Adding strictly correlated electrons to 7 sites of a triangular lattice

A finite lattice model has any number of electrons, at most one per site. Along two unit vectors at 60°, the sites are A (0,0), B (0,1), C (4,0), D (5,0), E (6,0), F (3,1), G (4,1):

  A       C D E
   B     F G

The Coulomb pair energy 120/r is rounded to w = 120, 69, 60, 45, 40, 33, 30, 26, 24, 22, 20 at squared distances r² = 1, 3, 4, 7, 9, 13, 16, 21, 25, 31, 36. For 0 ≤ x ≤ 1 the mean occupations are ρ = A 0.7, B 0.9, C x, D 0.5, E 0.9, F 0.4, G x. A plan is a mixture of configurations (lists of occupied sites) with these means, and V(x) is the least mean repulsion of any plan.

The pair energies are
    B  C   D   E   F   G
A 120 30  24  20  33  26
B     33  26  22  40  30
C        120  60 120 120
D            120  69 120
E                 45  69
F                    120

Lower bounds. For a potential u on the sites, let c be the least of repulsion minus summed u over the 128 configurations. Averaging over a plan gives V(x) ≥ c + Σ u_i ρ_i(x), a line of slope u_C + u_G. Each u below is optimal at the stated x, and a configuration that attains c is in brackets.
1. At x = 0, u = (170, 179, 123, 170, 162, 115, 125) has c = 285 − 634 = −349 (ABCE) and Σuρ = 556.9 + 248x, so V ≥ 207.9 + 248x.
2. At x = 1, u = (220, 236, 408, 410, 291, 349, 414) has c = 940 − 1979 = −1039 (ABCDEG) and Σuρ = 972.9 + 822x, so V ≥ −66.1 + 822x.
3. Lines 1 and 2 cross at x ≈ 0.48, where u = (196, 207, 243, 265, 206, 211, 245) has c = 530 − 1097 = −567 (ABCEG) and Σuρ = 725.8 + 488x, so V ≥ 158.8 + 488x.
4. Lines 1 and 3 cross at x ≈ 0.20, where u = (170, 181, 168, 215, 187, 160, 170) has c = 285 − 706 = −421 (ABCE) and Σuρ = 621.7 + 338x, so V ≥ 200.7 + 338x.
5. Lines 2 and 3 cross at x ≈ 0.67, where u = (197, 211, 333, 371, 255, 289, 338) has c = 530 − 1334 = −804 (ABCEG) and Σuρ = 858.4 + 671x, so V ≥ 54.4 + 671x.
6. Lines 1 and 4 cross at x = 0.08, where u = (170, 179, 143, 190, 162, 135, 145) has c = 285 − 654 = −369 (ABCE) and Σuρ = 574.9 + 288x, so V ≥ 205.9 + 288x.
7. Lines 3 and 4 cross at x ≈ 0.28, where u = (170, 181, 199, 246, 187, 160, 201) has c = 285 − 737 = −452 (ABCE) and Σuρ = 637.2 + 400x, so V ≥ 185.2 + 400x.
8. Lines 3 and 5 cross at x ≈ 0.57, where u = (197, 208, 300, 331, 215, 251, 293) has c = 353 − 1036 = −683 (ABCD) and Σuρ = 784.5 + 593x, so V ≥ 101.5 + 593x.
9. Lines 2 and 5 cross at x ≈ 0.80, where u = (200, 215, 336, 375, 256, 292, 342) has c = 649 − 1468 = −819 (ABCDG) and Σuρ = 868.2 + 678x, so V ≥ 49.2 + 678x.
10. Lines 4 and 6 cross at x ≈ 0.10, where u = (170, 179, 166, 213, 185, 158, 168) has c = 285 − 700 = −415 (ABCE) and Σuρ = 616.3 + 334x, so V ≥ 201.3 + 334x.
11. Lines 3 and 8 cross at x ≈ 0.55, where u = (196, 207, 252, 274, 206, 211, 245) has c = 353 − 929 = −576 (ABCD) and Σuρ = 730.3 + 497x, so V ≥ 154.3 + 497x.
12. Lines 5 and 8 cross at x ≈ 0.60, where u = (197, 208, 330, 370, 254, 284, 335) has c = 530 − 1324 = −794 (ABCEG) and Σuρ = 852.3 + 665x, so V ≥ 58.3 + 665x.
13. Lines 5 and 9 cross at x ≈ 0.74, where u = (197, 212, 333, 372, 256, 289, 339) has c = 530 − 1337 = −807 (ABCEG) and Σuρ = 860.7 + 672x, so V ≥ 53.7 + 672x.
14. Lines 2 and 9 cross at x ≈ 0.80, where u = (220, 235, 407, 410, 291, 348, 413) has c = 940 − 1976 = −1036 (ABCDEG) and Σuρ = 971.6 + 820x, so V ≥ −64.4 + 820x.

Upper bounds. At both ends, and wherever the highest line changes, a plan attains it:
x = 0: 0.4 ABDE + 0.3 BEF + 0.1 ABD + 0.1 ABE + 0.1 AEF costs 0.4·332 + 0.3·107 + 0.1·170 + 0.1·162 + 0.1·98 = 207.9.
Lines 1 and 6, x = 2/40 = 0.05: 0.4 ABDE + 0.3 BEF + 0.1 ABD + 0.1 AEF + 0.05 ABCE + 0.05 ABEG costs 0.4·332 + 0.3·107 + 0.1·170 + 0.1·98 + 0.05·285 + 0.05·287 = 220.3.
Lines 6 and 10, x = 4.6/46 = 0.1: 0.4 ABDE + 0.3 BEF + 0.1 ABCE + 0.1 ABEG + 0.1 ADF costs 0.4·332 + 0.3·107 + 0.1·285 + 0.1·287 + 0.1·126 = 234.7.
Lines 10 and 4, x = 0.6/4 = 0.15: 0.3 ABDE + 0.2 BEF + 0.15 ABCE + 0.15 ABEG + 0.1 ADEF + 0.1 BDF costs 0.3·332 + 0.2·107 + 0.15·285 + 0.15·287 + 0.1·311 + 0.1·135 = 251.4.
Lines 4 and 7, x = 15.5/62 = 0.25: 0.25 ABCE + 0.25 ABEG + 0.2 BDEF + 0.1 ABDE + 0.1 ADEF + 0.1 BDF costs 0.25·285 + 0.25·287 + 0.2·322 + 0.1·332 + 0.1·311 + 0.1·135 = 285.2.
Lines 7 and 3, x = 26.4/88 = 0.3: 0.3 ABCE + 0.3 BDEF + 0.2 ABEG + 0.1 ABDG + 0.1 ADEF costs 0.3·285 + 0.3·322 + 0.2·287 + 0.1·346 + 0.1·311 = 305.2.
Lines 3 and 11, x = 4.5/9 = 0.5: 0.4 ABCEG + 0.3 BDEF + 0.1 ABCE + 0.1 ABDG + 0.1 ADEF costs 0.4·530 + 0.3·322 + 0.1·285 + 0.1·346 + 0.1·311 = 402.8.
Lines 11 and 8, x = 52.8/96 = 0.55: 0.5 ABCEG + 0.3 BDEF + 0.1 ADEF + 0.05 ABCD + 0.05 ABDG costs 0.5·530 + 0.3·322 + 0.1·311 + 0.05·353 + 0.05·346 = 427.65.
Lines 8 and 12, x = 43.2/72 = 0.6: 0.5 ABCEG + 0.2 BDEF + 0.1 ABDEF + 0.1 ADEF + 0.1 BCDG costs 0.5·530 + 0.2·322 + 0.1·519 + 0.1·311 + 0.1·449 = 457.3.
Lines 12 and 5, x = 3.9/6 = 0.65: 0.5 ABCEG + 0.2 BDEF + 0.1 ABDEF + 0.1 BCDG + 0.05 ACDEF + 0.05 ADEFG costs 0.5·530 + 0.2·322 + 0.1·519 + 0.1·449 + 0.05·641 + 0.05·646 = 490.55.
Lines 5 and 13, x = 0.7: 0.5 ABCEG + 0.1 ABDEF + 0.1 ADEFG + 0.1 BCDEF + 0.1 BCDG + 0.1 BDEF costs 0.5·530 + 0.1·519 + 0.1·646 + 0.1·655 + 0.1·449 + 0.1·322 = 524.1.
Lines 13 and 9, x = 4.5/6 = 0.75: 0.5 ABCEG + 0.15 BCDEF + 0.1 ABDEF + 0.1 ADEFG + 0.1 BCDG + 0.05 BDEFG costs 0.5·530 + 0.15·655 + 0.1·519 + 0.1·646 + 0.1·449 + 0.05·661 = 557.7.
Lines 9 and 14, x = 113.6/142 = 0.8: 0.5 ABCEG + 0.2 BCDEF + 0.1 ABCDG + 0.1 ADEFG + 0.1 BDEFG costs 0.5·530 + 0.2·655 + 0.1·649 + 0.1·646 + 0.1·661 = 591.6.
Lines 14 and 2, x = 1.7/2 = 0.85: 0.4 ABCEG + 0.15 BCDEF + 0.15 BDEFG + 0.1 ABCDEG + 0.1 ABCDG + 0.1 ACEFG costs 0.4·530 + 0.15·655 + 0.15·661 + 0.1·940 + 0.1·649 + 0.1·643 = 632.6.
x = 1: 0.4 ABCDEG + 0.3 BCEFG + 0.1 ABCDG + 0.1 ABCEG + 0.1 ACEFG costs 0.4·940 + 0.3·659 + 0.1·649 + 0.1·530 + 0.1·643 = 755.9.
Mixing neighbouring plans attains it in between, so V is exact throughout. Its greatest sag below its end-to-end chord is 81.65, and relative to that the largest gap was 80% with 2 lines, 23% with 3 or 4, 3.2% with 5 to 7, 0.50% with 8 to 10, 0.34% with 11 and 0.12% with 12 or 13.

At a kink two potentials are optimal, so their difference stops a combination of counts n from fluctuating:
x | slope | in every optimal plan
0.05 | 248 → 288 | n(CDFG) = 1
0.1 | 288 → 334 | n(CDEFG) = 2
0.15 | 334 → 338 | n(BCDEFG) = 3
0.25 | 338 → 400 | n(CDG) = 1
0.3 | 400 → 488 | 51n(F) + 44n(CG) + 26n(AB) + 19n(DE) = 115, and also n(CFG) = 1
0.5 | 488 → 497 | n(CD) = 1
0.55 | 497 → 593 | 57n(D) + 48n(CG) + 40n(F) + 9n(E) + n(AB) = 107, and also n(CDFG) = 2
0.6 | 593 → 665 | 14n(G) + 13n(DE) + 11n(F) + 10n(C) = 37, and also n(CF) = 1
0.65 | 665 → 671 | 5n(F) + 3n(BCG) + n(DE) = 10, and also n(BCDEFG) = 4
0.7 | 671 → 672 | n(BDEG) = 3
0.75 | 672 → 678 | n(ABCDFG) = 4
0.8 | 678 → 820 | 71n(CG) + 56n(F) + 35n(DE) + 20n(AB) = 217, and also n(CFG) = 2
0.85 | 820 → 822 | n(BCFG) = 3
For any bias b between 678 and 820, V(x) − bx is least at x = 0.8. Of the slope's overall rise of 574, the kinks where the total number is sharp carry 88 at x = 0.3 (four electrons) and 142 at x = 0.8 (five electrons).